Beyond T2 with three-electron density matrices: carbonyl sulfide (OCS), (10e, 8o)

The model geometry is linear, with these bond lengths in Å: C–O 1.16; C–S 1.56. H is the Coulomb Hamiltonian of 10 electrons in the 8 natural orbitals of a ¹A₁ CASSCF/cc-pVDZ solution, with 10 inner orbitals (8 a₁, 1 b₁, 1 b₂) kept full. This finite model is defined by its integrals in double precision, and its lower bounds say nothing about the continuum.

Orbitals (C2v labels; main atomic weights):
1 (b₁), 2 (b₂): π(C–S); S 3p 74%, C 2p 24%
3 (a₁): σ(C–O); O 2p 64%, C 2p 22%
4 (b₁), 5 (b₂): π(C–O); O 2p 76%, C 2p 16%
6 (b₁), 7 (b₂): π*(C–O, C–S); C 2p 55%, O 2p 22%
8 (a₁): σ*(C–O); C 2s 31%, O 2p 21%, C 2p 21%, non-valence 12%

The determinant Φ with occupations |22222000⟩ lies at −510.2860 hartree. E is H's lowest singlet eigenvalue, in millihartree (mEh) from there, and −E will be called the correlation energy. How much of the gap that the two-electron conditions leave do the four three-electron conditions close, and which of them matter?

Energy bounds are rounded outwards (lower ones down, upper ones up). The gaps and percentages that follow come from the printed numbers, except the last sentence's shares, which are rounded to add up to 100%.

⟨H⟩ is linear in the one- and two-electron density matrices (the moments), so its minimum under conditions that every state obeys is a lower bound, here certified in interval arithmetic. The minimizing moments are called the optimum. With annihilators a, occupations n = a†a and their total N, ⟨B†B⟩ ≥ 0 for any linear combination B of monomials aa (D), a†a† (Q) or a†a (G). For aaa (T1) or a†aa (T2), the three-electron terms cancel in ⟨B†B + BB†⟩ ≥ 0. The moments are spin-invariant, and obey the sum rules ⟨X(N − 10)⟩ = ⟨XS_z⟩ = 0 for X = 1 or a†a.

Full CI (326 ¹A₁ functions) gives a state Ψ with the leading weights |22222000⟩ 0.940, |22211110⟩ 0.015, |22202200⟩ 0.0092, |22220020⟩ 0.0092, |22112101⟩ 0.0063, |22121011⟩ 0.0063. Ψ proves E ≤ −129.2593 and is numerically exact, so a lower bound's gap to that is its own slack. With two-electron moments alone:
conditions | E ≥ | gap | gap over −E | seconds
DQG | −134.10 | 4.8407 | 3.7% | 0.2
DQG+T1 | −133.43 | 4.1707 | 3.2% | 0.5
DQG+T1+T2 | −129.832 | 0.5727 | 0.44% | 2.4

T1 and T2 each ask only that a sum of two squares be positive. With three-electron moments as further unknowns, each square can be held positive alone: ⟨B†B⟩ ≥ 0 for B of type aaa (D3) and a†a†a† (Q3), which add up to T1, and a†aa (E3) and a†a†a (F3), which add up to T2. The sum rules, now also with X = a†a†aa, tie the 120 electron triples to the 45 pairs. The unknowns grow from 337 to 4,431, and the new conditions are matrices of these sizes, by spatial symmetry.
operators | a₁ | a₂ | b₁ | b₂
D3, Q3, spin 1/2 | 38 | 36 | 47 | 47
D3, Q3, spin 3/2 | 12 | 18 | 13 | 13
E3, F3, spin 1/2 | 116 | 108 | 144 | 144
E3, F3, spin 3/2 | 50 | 54 | 60 | 60

Each line below adds some of them to DQG+T1+T2. An eigenvalue is the least value of a condition's mean square over B with coefficients of norm 1, and the last column has those below −10⁻⁵ of the conditions left out, at the optimum found. That optimum is uncertified. Its three-electron moments do not enter ⟨H⟩ and need not be unique, so one violated inequality can sometimes be mended at no cost, even where the whole condition cannot.
added | E ≥ | gap over −E | share of the DQG+T1+T2 gap closed | seconds | eigenvalues
D3 and Q3 | −129.832 | 0.44% | 0% | 88 | E3 −0.0039, F3 −0.0043
E3 | −129.538 | 0.22% | 51% | 81 | Q3 −0.0013, F3 −0.0020
F3 | −129.3069 | 0.037% | 92% | 103 | D3 −0.00001, Q3 −0.00001, E3 −0.00013
E3 and F3 | −129.2866 | 0.021% | 95% | 92 | Q3 −0.00001
all four | −129.2838 | 0.019% | 96% | 92 | –

With D3 and Q3, the optimum violates F3, for example on orbitals 4, 5 [π(C–O)] and 7 [π*(C–O, C–S)]. Take B₁ = a†₄↑a†₇↑a₅↓, B₂ = a†₄↑a†₇↑a₇↓ and B₃ = a†₄↑a†₅↑a₇↓.
rounded mean of | Ψ | optimum
B₁†B₁ = (1−n₄↑)n₅↓(1−n₇↑) = n₅↓ − n₄↑n₅↓ − n₅↓n₇↑ + n₄↑n₅↓n₇↑ | 0.01273 | 0.01306
B₂†B₂ = (1−n₄↑)(1−n₇↑)n₇↓ | 0.00505 | 0.00498
B₃†B₃ = (1−n₄↑)(1−n₅↑)n₇↓ | 0.00063 | 0.00090
B₁†B₂ = (1−n₄↑)(1−n₇↑)a†₅↓a₇↓ | −0.00139 | −0.00116
B₁†B₃ = −(1−n₄↑)a†₅↑a†₅↓a₇↓a₇↑ | 0.00239 | 0.00315
B₂†B₃ = −(1−n₄↑)n₇↓a†₅↑a₇↑ | 0.00059 | 0.00097
For B = B₁ + B₂ − 4B₃, the last column gives ⟨B†B⟩ = 0.01306 + 0.00498 + 16×0.00090 − 2×0.00116 − 8×0.00315 − 8×0.00097 = −0.00284, against 0.00124 in Ψ. T2 lets this pass, because the optimum's ⟨BB†⟩ is about 14, which makes up for it. Imposing this 3×3 block alone gains next to nothing.

With E3, the optimum violates F3, for example on orbitals 1 [π(C–S)] and 5 [π(C–O)]. For B = a†₁↓a†₅↑a₅↓, B†B = (1−n₁↓)(1−n₅↑)n₅↓ = n₅↓ − n₁↓n₅↓ − n₅↑n₅↓ + n₁↓n₅↑n₅↓ has the mean 0.00013 in Ψ, but −0.00019 in that optimum. T2 lets this pass, because the optimum's ⟨BB†⟩ is about 0.011, which makes up for it. Imposing this inequality alone gains next to nothing.

The optima can be compared with Ψ. In this selection, n with no arrow counts both spins, and S is an orbital's spin.
rounded mean of | Ψ | all four | DQG+T1+T2 | DQG
n₁, n₂ | 1.992 | 1.992 | 1.992 | 1.990
n₃ | 1.979 | 1.979 | 1.978 | 1.977
n₄, n₅ | 1.956 | 1.956 | 1.955 | 1.953
n₆, n₇ | 0.052 | 0.052 | 0.053 | 0.057
n₈ | 0.022 | 0.022 | 0.022 | 0.024
a†₆↑a†₆↓a₄↓a₄↑ | −0.097 | −0.097 | −0.098 | −0.101
a†₈↑a†₈↓a₃↓a₃↑ | −0.057 | −0.057 | −0.057 | −0.057
a†₆↑a†₆↓a₁↓a₁↑ | −0.039 | −0.039 | −0.039 | −0.045
S₄·S₆ | −0.015 | −0.015 | −0.015 | −0.015
S₃·S₈ | −0.009 | −0.009 | −0.009 | −0.009

So −129.2838 ≤ E ≤ −129.2593. The three-electron conditions divide the gap by about 0.5727/0.0245 = 23, for 38 times the run time. What is left is the sum of the certificate's squares in Ψ. In the one found, before rounding, F3 holds 74%, E3 holds 13% and Q3 holds 13%.